Weighted cluster bounds for the Falicov–Kimball model on the sawtooth chain at n = 1

Spin-½ electrons move on an infinite one-dimensional lattice with sites A and B in each cell. Each cell's bonds, with the far end's cell offset in brackets, are of two types:
  α (base): A–A(1), with t↑ = 1
  β (teeth): A–B, B–A(1), with t↑ = 1.4
Coordination numbers are 4 for A, and 2 for B.

  H = −Σ_bonds t↑ T↑_ij + Σ_sites U d_i,

with T↑_ij = c†_i↑ c_j↑ + h.c., n_i = n_i↑ + n_i↓ and d_i = n_i↑ n_i↓. Here U = 16. There is n = 1 electron per site, with any magnetization, and e is the ground-state energy per site. How well do clusters of 2 to 8 sites bound e from below?

Bounds are rounded outwards (lower ones down, upper ones up), and levels are rounded down unless marked “about”. Unless stated otherwise, gaps and percentages come from the printed numbers.

Single bonds. Sharing each site's terms equally among its bonds writes H − μ Σ n_i, with μ = 8, as a sum of two-site operators h.
  α, 1 per cell (1 = A, 2 = A): h = −T↑_12 + 4(d_1 + d_2) − 2(n_1 + n_2). With N = 0 to 4 electrons the lowest levels are 0, −3, −2 − √5 ≥ −4.2361, −3 and 0.
  β, 2 per cell (1 = A, 2 = B): h = −1.4 T↑_12 + 4 d_1 + 8 d_2 − 2 n_1 − 4 n_2. The levels are 0, −3 − 0.2√74 ≥ −4.7205, −3 − 0.2√274 ≥ −6.3106, −3 − 0.2√74 ≥ −4.7205 and 0.
A cell has ⟨Σ n_i⟩ = 2, so e ≥ [−4.2361 + 2 × (−6.3106) + 8 × 2]/2 ≥ −0.4287.

Upper bounds come from trial states. Uncorrelated sites, filled at random so as to minimize just the on-site terms, have energy 0. A Hartree–Fock state (local spins up to 0.49, hardly any net spin) gives e ≤ −0.127732. A matrix-product state of bond dimension 7 gives e ≤ −0.113569. A gap is the distance from a lower bound to −0.127732, relative to the energy 0.127732 gained over the uncorrelated sites.

Anderson's clusters. Averaging a ground state over the lattice's symmetries keeps its energy and gives equivalent terms equal means. So if a cluster operator h has the same total coefficient, for each type of term, as one cell of H − μ Σ n_i, then 2e − 2μ = ⟨h⟩, which is at least the lowest level λ of h over all sectors of particle number and Sᶻ. Each bound has its own best μ, and a cluster's means refer to a mixture of the lowest states of h with the right density. The table gives the lower bound on e when each total is shared equally, and when the shares are optimized. Sites are named by position, so B1 is site B of cell 1.
row | sites | shape | bonds | largest sector | equal weights | optimized | gap | seconds
(a) | A0 B0 A1 | triangle | 1α 2β | 9 | −0.165879 | −0.165879 | 30% | <0.1
(b) | A0 B0 A1 B1 | triangle, one dangling site | 1α 3β | 36 | −0.180084 | −0.143569 | 12% | 0.2
(c) | A0 B0 A1 B1 A2 | two triangles | 2α 4β | 100 | −0.143556 | −0.128070 | 0.26% | 0.3
(d) | A0 B0 A1 B1 A2 B2 | two triangles, one dangling site | 2α 5β | 400 | −0.154588 | −0.128055 | 0.25% | 3
(e) | A0 B0 A1 B1 A2 B2 A3 | three triangles | 3α 6β | 1225 | −0.136909 | −0.127795 | 0.049% | 3
(f) | A0 B0 A1 B1 A2 B2 A3 B3 | three triangles, one dangling site | 3α 7β | 4900 | −0.146841 | −0.127791 | 0.046% | 220
With equal weights (b), (d) and (f) each lose to some smaller cluster. Optimized, (c) with 5 sites beats every equal-weight row.

Number the sites as listed, from 1. Row (b) has bonds α 13, β 12 23 34. Its optimized weights, at μ = 6.6, round to
  h = −T↑_13 − 0.96 T↑_12 − 1.35 T↑_23 − 0.49 T↑_34 + 1.82 d_1 + 14.18 d_3 + 16 d_2 − 0.11 n_1 − 6.49 n_3 − 6.6 n_2.
With 0, 1, 2, … electrons the lowest levels are about 0.00, −8.15, −13.41, −13.488, −13.488, −13.488, −11.86, −4.56, 5.60. The proved minimum gives e ≥ [−13.488452 + 6.6 × 2]/2 = −0.144226. A separate certificate, not shown, has less rounded coefficients, and its own minimum over all particle numbers gives −0.143569.

Row (c) has bonds α 13 35, β 12 23 34 45. Its optimized weights, at μ = 8.782, round to
  h = −(T↑_13 + T↑_35)/2 − 0.739(T↑_12 + T↑_45)/2 − 2.061(T↑_23 + T↑_34)/2 + 0.092(d_1 + d_5)/2 + 15.908 d_3 + 16(d_2 + d_4)/2 − 0.066(n_1 + n_5)/2 − 8.716 n_3 − 8.782(n_2 + n_4)/2.
The levels are about 0.00, −9.23, −13.65, −17.75, −17.801, −17.820, −17.821, −17.777, −14.52, −10.88, −3.13. The proved minimum gives e ≥ [−17.820560 + 8.782 × 2]/2 = −0.128280. A separate certificate with less rounded coefficients gives −0.128070.

Row (e) has bonds α 13 35 57, β 12 23 34 45 56 67. In its certificate, at μ = 7.52, h is the sum over rows of the coefficient times the average of the operators.
operators | equal share | mean at equal shares (uncertified) | optimized coefficient, rounded
T↑_ij on α bonds, total −1:
  T↑_13, T↑_57 | 2/3 | 0.001 | −0.529
  T↑_35 | 1/3 | 0.003 | −0.471
T↑_ij on β bonds, total −2.8:
  T↑_12, T↑_67 | 1/3 | 0.19 | −0.328
  T↑_23, T↑_56 | 1/3 | 0.19 | −1.109
  T↑_34, T↑_45 | 1/3 | 0.19 | −1.363
d_i on A, total 16:
  d_1, d_7 | 1/2 | 0.005 | −0.004
  d_3, d_5 | 1/2 | 0.01 | 16.004
d_i on B, total 16:
  d_2, d_6 | 2/3 | 0.01 | 9.018
  d_4 | 1/3 | 0.01 | 6.982
n_i on A, total −7.52:
  n_1, n_7 | 1/2 | 1.00 | 0
  n_3, n_5 | 1/2 | 1.00 | −7.52
n_i on B, total −7.52:
  n_2, n_6 | 2/3 | 1.00 | −3.988
  n_4 | 1/3 | 1.00 | −3.532
The levels are about 0.00, −4.99, −8.51, −11.54, −13.42, −15.296, −15.296, −15.296, −15.296, −15.294, −12.91, −10.51, −7.61, −2.93, 1.92. The proved minimum gives e ≥ [−15.295689 + 7.52 × 2]/2 ≥ −0.127845. A separate certificate with less rounded coefficients gives −0.127795.

Reweighting (e) gains 0.009114, or 99.3% of its gap at equal weights. By the unrounded bounds of separate runs, reweighting only d_i gives 20% of that gain, only T↑_ij gives under 1% and only n_i gives under 1%. Reweighting all but d_i gives under 1%, all but T↑_ij gives 54% and all but n_i gives 38%.

Result: −0.127791 ≤ e ≤ −0.127732, a gap of 0.046%. The lower bound comes from row (f), by a separate certificate that is not shown.